Frustration among eleven commuting Pauli strings on five qubits

Each site has a spin ½ with Pauli matrices X, Y, Z, and a string is a product of these. Using the relations among its commuting terms, find the lowest eigenvalue E₀ of
  (a) H = Z₁Z₃ − Z₂X₄ + Z₁Z₂X₅ + Y₁X₃Y₅ − X₁Y₃Y₅ − Z₁X₄X₅ − X₂Y₄Y₅ − Z₃X₄X₅ − Z₁Z₂Z₃X₄ + X₁Z₂X₃Z₅ − X₂Z₃Z₄Z₅
  (b) H = −Y₁X₃ + X₂Y₄ − 2Z₁Y₃Y₅ − X₁Z₃Y₅ + Y₁Y₄Z₅ − 2X₂X₃Z₅ − Y₂Z₄Y₅ + Z₁Y₂Y₃Z₄ − Y₁Y₂X₄X₅ − X₁Y₃Y₄X₅ − 2Z₂X₃Z₄X₅
  (c) H = −3Y₁Y₃ + 2Y₂X₄ − Y₁Y₂Y₅ − 2X₁Z₃X₅ − 2Y₂Y₃Y₅ − 3Z₂Y₄X₅ − 3X₂Z₄X₅ − 2Y₃X₄Y₅ + 3Z₁Y₂Z₃Z₅ − 2X₁X₃X₄Z₅ − 2X₂Y₃Y₄Z₅
  (d) H = −Y₁X₃ + X₂Z₄ − Y₁X₂Z₅ + Z₁Y₃Y₅ − X₁Z₃Y₅ − X₂X₃Z₅ − Z₂Y₄Y₅ − X₃Z₄Z₅ − X₁X₂Y₃X₅ − Y₁Z₂X₄X₅ + Z₂X₃X₄X₅

(a) Give each string the sign that H favours: g₁ = −Z₁Z₃, g₂ = Z₂X₄, g₃ = −Z₁Z₂X₅, g₄ = −Y₁X₃Y₅, g₅ = X₁Y₃Y₅, g₆ = Z₁X₄X₅, g₇ = X₂Y₄Y₅, g₈ = Z₃X₄X₅, g₉ = Z₁Z₂Z₃X₄, g₁₀ = −X₁Z₂X₃Z₅, g₁₁ = X₂Z₃Z₄Z₅. With the projectors uₖ = (1 − gₖ)/2,
  H = −11 + 2u₁ + 2u₂ + 2u₃ + 2u₄ + 2u₅ + 2u₆ + 2u₇ + 2u₈ + 2u₉ + 2u₁₀ + 2u₁₁.

Where a product is −1, at least one factor is −1. Among the frustrated products are
  g₁g₂g₉ = (−Z₁Z₂Z₃X₄)(Z₁Z₂Z₃X₄) = −1, so u₁ + u₂ + u₉ ≥ 1
  g₃g₄g₁₀ = (X₁Z₂X₃Z₅)(−X₁Z₂X₃Z₅) = −1, so u₃ + u₄ + u₁₀ ≥ 1
  g₇g₈g₁₁ = (−X₂Z₃Z₄Z₅)(X₂Z₃Z₄Z₅) = −1, so u₇ + u₈ + u₁₁ ≥ 1
With weights 2, 2 and 2 they add up to 2u₁ + 2u₂ + 2u₃ + 2u₄ + 2u₇ + 2u₈ + 2u₉ + 2u₁₀ + 2u₁₁ ≥ 6. No coefficient exceeds H's, so E₀ ≥ −11 + 6 = −5.

The strings g₁, g₂, g₃, g₄ and g₇ are independent, so some state has g₁ = g₂ = g₄ = g₇ = 1, g₃ = −1. In it
  g₅ = g₁g₄ = 1
  g₆ = −g₂g₃ = 1
  g₈ = g₁g₂g₃ = −1
  g₉ = −g₁g₂ = −1
  g₁₀ = −g₃g₄ = 1
  g₁₁ = −g₁g₂g₃g₇ = 1
It pays for g₃, g₈ and g₉, and has energy −11 + 2 + 2 + 2 = −5. The bounds meet, so E₀ = −5.

(b) Let g₁ = Y₁X₃, g₂ = −X₂Y₄, g₃ = Z₁Y₃Y₅, g₄ = X₁Z₃Y₅, g₅ = −Y₁Y₄Z₅, g₆ = X₂X₃Z₅, g₇ = Y₂Z₄Y₅, g₈ = −Z₁Y₂Y₃Z₄, g₉ = Y₁Y₂X₄X₅, g₁₀ = X₁Y₃Y₄X₅, g₁₁ = Z₂X₃Z₄X₅. Then
  H = −14 + 2u₁ + 2u₂ + 4u₃ + 2u₄ + 2u₅ + 4u₆ + 2u₇ + 2u₈ + 2u₉ + 2u₁₀ + 4u₁₁.

Among the frustrated products are
  g₁g₃g₄ = (−X₁Z₃Y₅)(X₁Z₃Y₅) = −1, so u₁ + u₃ + u₄ ≥ 1
  g₃g₅g₁₀ = (−X₁Y₃Y₄X₅)(X₁Y₃Y₄X₅) = −1, so u₃ + u₅ + u₁₀ ≥ 1
  g₃g₇g₈ = (Z₁Y₂Y₃Z₄)(−Z₁Y₂Y₃Z₄) = −1, so u₃ + u₇ + u₈ ≥ 1
  g₅g₇g₉ = (−Y₁Y₂X₄X₅)(Y₁Y₂X₄X₅) = −1, so u₅ + u₇ + u₉ ≥ 1
  g₈g₉g₁₀ = (−X₁Y₃Y₄X₅)(X₁Y₃Y₄X₅) = −1, so u₈ + u₉ + u₁₀ ≥ 1
With weights 2, 1, 1, 1 and 1 they add up to 2u₁ + 4u₃ + 2u₄ + 2u₅ + 2u₇ + 2u₈ + 2u₉ + 2u₁₀ ≥ 6, so E₀ ≥ −14 + 6 = −8.

The strings g₁, g₂, g₃, g₅ and g₇ are independent, so some state has g₁ = g₂ = g₅ = g₇ = 1, g₃ = −1. In it
  g₄ = −g₁g₃ = 1
  g₆ = g₁g₂g₅ = 1
  g₈ = −g₃g₇ = 1
  g₉ = −g₅g₇ = −1
  g₁₀ = −g₃g₅ = 1
  g₁₁ = g₁g₂g₅g₇ = 1
It pays for g₃ and g₉, and has energy −14 + 4 + 2 = −8. The bounds meet, so E₀ = −8.

(c) Let g₁ = Y₁Y₃, g₂ = −Y₂X₄, g₃ = Y₁Y₂Y₅, g₄ = X₁Z₃X₅, g₅ = Y₂Y₃Y₅, g₆ = Z₂Y₄X₅, g₇ = X₂Z₄X₅, g₈ = Y₃X₄Y₅, g₉ = −Z₁Y₂Z₃Z₅, g₁₀ = X₁X₃X₄Z₅, g₁₁ = X₂Y₃Y₄Z₅. Then
  H = −25 + 6u₁ + 4u₂ + 2u₃ + 4u₄ + 4u₅ + 6u₆ + 6u₇ + 4u₈ + 6u₉ + 4u₁₀ + 4u₁₁.

Among the frustrated products are
  g₂g₅g₈ = (−Y₃X₄Y₅)(Y₃X₄Y₅) = −1, so u₂ + u₅ + u₈ ≥ 1
  g₄g₇g₁₀g₁₁ = (X₁X₂Z₃Z₄)(X₁X₃X₄Z₅)(X₂Y₃Y₄Z₅) = (−X₂Y₃Y₄Z₅)(X₂Y₃Y₄Z₅) = −1, so u₄ + u₇ + u₁₀ + u₁₁ ≥ 1
With weights 4 and 4 they add up to 4u₂ + 4u₄ + 4u₅ + 4u₇ + 4u₈ + 4u₁₀ + 4u₁₁ ≥ 8, so E₀ ≥ −25 + 8 = −17.

The strings g₁, g₂, g₃, g₄ and g₆ are independent, so some state has g₁ = g₂ = g₃ = g₄ = g₆ = 1. In it
  g₅ = g₁g₃ = 1
  g₇ = g₂g₆ = 1
  g₈ = −g₁g₂g₃ = −1
  g₉ = g₃g₄ = 1
  g₁₀ = −g₁g₂g₃g₄ = −1
  g₁₁ = g₁g₃g₆ = 1
It pays for g₈ and g₁₀, and has energy −25 + 4 + 4 = −17. The bounds meet, so E₀ = −17.

(d) Let g₁ = Y₁X₃, g₂ = −X₂Z₄, g₃ = Y₁X₂Z₅, g₄ = −Z₁Y₃Y₅, g₅ = X₁Z₃Y₅, g₆ = X₂X₃Z₅, g₇ = Z₂Y₄Y₅, g₈ = X₃Z₄Z₅, g₉ = X₁X₂Y₃X₅, g₁₀ = Y₁Z₂X₄X₅, g₁₁ = −Z₂X₃X₄X₅. Then
  H = −11 + 2u₁ + 2u₂ + 2u₃ + 2u₄ + 2u₅ + 2u₆ + 2u₇ + 2u₈ + 2u₉ + 2u₁₀ + 2u₁₁.

Among the frustrated products are
  g₁g₁₀g₁₁ = (Z₂X₃X₄X₅)(−Z₂X₃X₄X₅) = −1, so u₁ + u₁₀ + u₁₁ ≥ 1
  g₂g₆g₈ = (−X₃Z₄Z₅)(X₃Z₄Z₅) = −1, so u₂ + u₆ + u₈ ≥ 1
  g₃g₄g₉ = (−X₁X₂Y₃X₅)(X₁X₂Y₃X₅) = −1, so u₃ + u₄ + u₉ ≥ 1
With weights 2, 2 and 2 they add up to 2u₁ + 2u₂ + 2u₃ + 2u₄ + 2u₆ + 2u₈ + 2u₉ + 2u₁₀ + 2u₁₁ ≥ 6, so E₀ ≥ −11 + 6 = −5.

The strings g₁, g₂, g₃, g₄ and g₇ are independent, so some state has g₁ = g₂ = g₃ = g₄ = g₇ = 1. In it
  g₅ = g₁g₄ = 1
  g₆ = g₁g₃ = 1
  g₈ = −g₁g₂g₃ = −1
  g₉ = −g₃g₄ = −1
  g₁₀ = g₂g₃g₇ = 1
  g₁₁ = −g₁g₂g₃g₇ = −1
It pays for g₈, g₉ and g₁₁, and has energy −11 + 2 + 2 + 2 = −5. The bounds meet, so E₀ = −5.